Ising model on the AlB₂-type lattice, with J₁, J₂, J₃, J₃′, J₄ and J₄″

The infinite AlB₂-type lattice consists of the integer points (x, y, z) with z even and x − y divisible by 3 (type A), or z odd and x − y not divisible by 3 (type B), with metric R² = 2x² + 2xy + 2y² + z². Each site has a spin σ = ±1, and H = Σ J σᵢσⱼ, counting each pair once, with couplings labelled by symmetry class.

class | R² | example | pairs per site
1 | 2 | (1,0,1) to (0,1,1), B–B | 1
2 | 3 | (0,0,0) to (1,0,1), A–B | 4
3 | 4 | (1,0,−1) to (1,0,1), B–B | 2/3
3′ | 4 | (0,0,0) to (0,0,2), A–A | 1/3
4 | 6 | (0,1,−1) to (1,0,1), B–B, Δz = ±2 | 2
4″ | 6 | (0,0,0) to (1,1,0), A–A | 1

Bound the ground-state energy per site, E₀, for (J₁, J₂, J₃, J₃′, J₄, J₄″) = (12, 8, 8, −7, 3, 1), (−12, 5, 4, −1, 4, 3), (6, −2, −1, −1, −3, 4) and (−4, 1, −1, 2, 2, 1).

With spatial averages C = ⟨σᵢσⱼ⟩, the energy per site is E = J₁C₁ + 4J₂C₂ + (2/3)J₃C₃ + (1/3)J₃′C₃′ + 2J₄C₄ + J₄″C₄″. An inequality that holds in every state of a small cluster can be averaged over all the cluster's symmetry images. That makes it a linear constraint on these moments in any configuration, periodic or not. Below, a, b, c, … are the values on a cluster's sites, in order, and brackets give the classes of their pairs. Each step adds a constraint that the last optimum violates, and minimizes E again. The steps were picked from a wider search, with the final certificate known.

For (12, 8, 8, −7, 3, 1), E = 12C₁ + 32C₂ + (16/3)C₃ − (7/3)C₃′ + 6C₄ + C₄″. Term by term, E ≥ −176/3 at the moments (C₁, C₂, C₃, C₃′, C₄, C₄″) = (−1, −1, −1, 1, −1, −1).
On the triangle a (0,0,0), b (1,0,1), c (0,1,1) [bc in class 1; ab, ac in 2], ⟨(a+b+c)²⟩ = 3 + 2C₁ + 4C₂ ≥ 1, as the sum is odd, so L₁ = 1 + C₁ + 2C₂ ≥ 0. It was −2 at the last optimum; now linear programming gives E ≥ −104/3 at (1, −1, −1, 1, −1, −1).
On the right triangle a (0,1,−1), b (0,0,0), c (1,0,1) [ab, bc in 2; ac in 4], (a+b+c)² ≥ 1 gives L₂ = 1 + 2C₂ + C₄ ≥ 0. It was −2; now E ≥ −80/3 at (−1, 0, −1, 1, −1, −1).
On (1,0,−1), (1,0,1), (0,1,1) [bc in 1; ab in 3; ac in 4], (a+b+c)² ≥ 1 gives L₃ = 1 + C₁ + C₃ + C₄ ≥ 0. It was −2; now E ≥ −74/3 at (0, −1/2, −1, 1, 0, −1).
On (1,0,−1), (0,0,0), (1,0,1) [ab, bc in 2; ac in 3], (a+b+c)² ≥ 1 gives L₄ = 1 + 2C₂ + C₃ ≥ 0. It was −1; now E ≥ −196/9 at (−1/3, −1/3, −1/3, 1, −1/3, −1).
On (2,−1,0), (0,0,0), (1,1,0) [all pairs in class 4″], (a+b+c)² ≥ 1 gives L₅ = 1 + 3C₄″ ≥ 0. It was −2; now E ≥ −190/9 at (−1/3, −1/3, −1/3, 1, −1/3, −1/3).
On a (1,0,−1), b (0,1,−1), c (0,0,0), d (1,0,1), e (0,1,1) [ab, de in 1; ac, bc, cd, ce in 2; ad, be in 3; ae, bd in 4], ⟨(a+b+c+d+e)²⟩ = 5 + 4C₁ + 8C₂ + 4C₃ + 4C₄ ≥ 1, so L₆ = 1 + C₁ + 2C₂ + C₃ + C₄ ≥ 0. It was −2/3; now E ≥ −56/3 at (0, −1/2, 0, 1, 0, −1/3).
On a (1,0,−1), b (0,0,0), c (1,1,0), d (1,0,1), e (0,1,1) [de in 1; ab, ac, bd, be, cd, ce in 2; ad in 3; ae in 4; bc in 4″], ⟨(a+b+c+d+e)²⟩ = 5 + 2C₁ + 12C₂ + 2C₃ + 2C₄ + 2C₄″ ≥ 1, so L₇ = 2 + C₁ + 6C₂ + C₃ + C₄ + C₄″ ≥ 0. It was −4/3; now E ≥ −52/3 at (0, −1/2, 0, 1, 0, 1).
The certificate is E + 52/3 = (22/3)L₁ + (4/3)L₂ + (2/3)L₄ + (11/3)L₆ + L₇ + (7/3)(1 − C₃′), in which no term is negative. From above, a search of periodic cells suggests σ = −1 only where 4x − 4y + 3z ≡ 1, 5, 7 mod 12 (6-site cell). Per cell 3 of 6, 18 of 24, 2 of 4, 0 of 2, 6 of 12 and 0 of 6 pairs are antiparallel, which matches the optimum, so E₀ = −52/3.
Relative to the ordering energy (a uniformly random configuration’s energy minus this one’s), 52/3, the gap went 238%, 100%, 54%, 42%, 26%, 22%, 7.7%, 0, and dropping one constraint reopens it to 38% (L₁), 3.8% (L₂), 14% (L₆) or 7.7% (L₇). Dropping just L₄ costs nothing. For general couplings the multipliers are (3J₁ + 6J₂ − 2J₃ − 6J₄ − 6J₄″)/6 on L₁, (6J₂ + 6J₄ − 3J₁ − 2J₃ − 6J₄″)/6 on L₂, (6J₂ + 2J₃ − 3J₁ − 6J₄ − 6J₄″)/6 on L₄, (3J₁ − 6J₂ + 2J₃ + 6J₄)/6 on L₆, J₄″ on L₇ and −J₃′/3 on (1 − C₃′). Varying J₃′ alone, the proof holds for J₃′ ≤ 0. Above 0 the structure is beaten by σ = −1 only where 8x − 8y + 3z ≡ 0, 1, 6, 7, 13, 23 mod 24 (12-site cell), with moments (0, −1/2, 0, 0, 0, 1).

For (−12, 5, 4, −1, 4, 3), E = −12C₁ + 20C₂ + (8/3)C₃ − (1/3)C₃′ + 8C₄ + 3C₄″. With L₁ to L₇, E ≥ −24 at (1, 0, −1, 1, −1, −1/3).
The certificate is E + 24 = 8L₂ + 2L₄ + L₅ + 12(1 − C₁) + (2/3)(1 + C₃) + (1/3)(1 − C₃′). Take σ = −1 only at (0,0,0), (1,0,1), (2,0,1), (0,1,1), (0,2,1), (0,0,2), with periods (1,1,0), (0,0,4), (3,−3,0) (12-site cell). Per cell 0 of 12, 24 of 48, 8 of 8, 0 of 4, 24 of 24 and 8 of 12 pairs are antiparallel, which matches the optimum, so E₀ = −24.
Relative to the ordering energy, 24, dropping one constraint reopens the gap to 17% (L₂), 2.8% (L₄) or 8.3% (L₅). The simpler choice of σ = −1 only where z ≡ 0, 3 mod 4 (6-site cell) has moments (1, 0, −1, −1, −1, 1), so the certificate's nonzero terms are L₅ = 4 and 1 − C₃′ = 2, and it lies 4 + (1/3)·2 = 14/3 above the lower bound.

For (6, −2, −1, −1, −3, 4), E = 6C₁ − 8C₂ − (2/3)C₃ − (1/3)C₃′ − 6C₄ + 4C₄″. With L₁ to L₇, E ≥ −67/3 at (−1, 1, 1, 1, 1, −1/3).
On the sites of L₃, (b+c−a)² ≥ 1 gives L₈ = 1 + C₁ − C₃ − C₄ ≥ 0. It was −2; now E ≥ −21 at (−1, 1, −1, 1, 1, −1/3).
On the sites of L₄, (a−b+c)² ≥ 1 gives L₉ = 1 − 2C₂ + C₃ ≥ 0. It was −2; now E ≥ −13 at (−1, 0, −1, 1, 1, −1/3).
The certificate is E + 13 = (4/3)L₅ + (14/3)L₈ + 4L₉ + (4/3)(1 + C₁) + (1/3)(1 − C₃′) + (4/3)(1 − C₄). Take σ = −1 only at (0,0,0), (2,0,1), (0,1,1), (0,0,2), (1,0,3), (0,2,3), with periods (1,1,0), (0,0,4), (3,−3,0) (12-site cell). Per cell 12 of 12, 24 of 48, 8 of 8, 0 of 4, 0 of 24 and 8 of 12 pairs are antiparallel, which matches the optimum, so E₀ = −13.
Relative to the ordering energy, 13, the gap went 72%, 62%, 0, and dropping one constraint reopens it to 21% (L₅), 72% (L₈) or 62% (L₉). As C₂ = −(1/2)L₈ − (1/2)L₉ + (1/2)(1 + C₁) + (1/2)(1 − C₄), any configuration within ε of E₀ has −(1/8)ε ≤ C₂ ≤ (3/8)ε.

For (−4, 1, −1, 2, 2, 1), E = −4C₁ + 4C₂ − (2/3)C₃ + (2/3)C₃′ + 4C₄ + C₄″. With L₁ to L₉, E ≥ −29/3 at (1, 0, 1, −1, −1, −1/3).
On the sites of L₃, (a−b+c)² ≥ 1 gives L₁₀ = 1 − C₁ − C₃ + C₄ ≥ 0. It was −2; now E ≥ −25/3 at (1, 0, −1, −1, −1, −1/3).
The certificate is E + 25/3 = 2L₂ + (1/3)L₅ + (2/3)L₁₀ + (10/3)(1 − C₁) + (2/3)(1 + C₃′) + (4/3)(1 + C₄). Take σ = −1 only at (0,0,0), (1,0,1), (2,0,1), (0,1,1), (0,2,1), (0,3,2), with periods (1,1,0), (0,0,4), (3,−3,0) (12-site cell). Per cell 0 of 12, 24 of 48, 8 of 8, 4 of 4, 24 of 24 and 8 of 12 pairs are antiparallel, which matches the optimum, so E₀ = −25/3.
Relative to the ordering energy, 25/3, the gap went 16%, 0, and dropping one constraint reopens it to 8.0% (L₅) or 16% (L₁₀). Dropping just L₂ costs nothing. For general couplings the multipliers are 2J₂ on L₂, J₄″/3 on L₅, −2J₃/3 on L₁₀, (2J₃ − 3J₁)/3 on (1 − C₁), J₃′/3 on (1 + C₃′) and (2J₃ + 6J₄ − 6J₂)/3 on (1 + C₄). Varying J₄ alone, the proof holds for J₄ ≥ 4/3.

The searches whose results were kept took 0.9 s.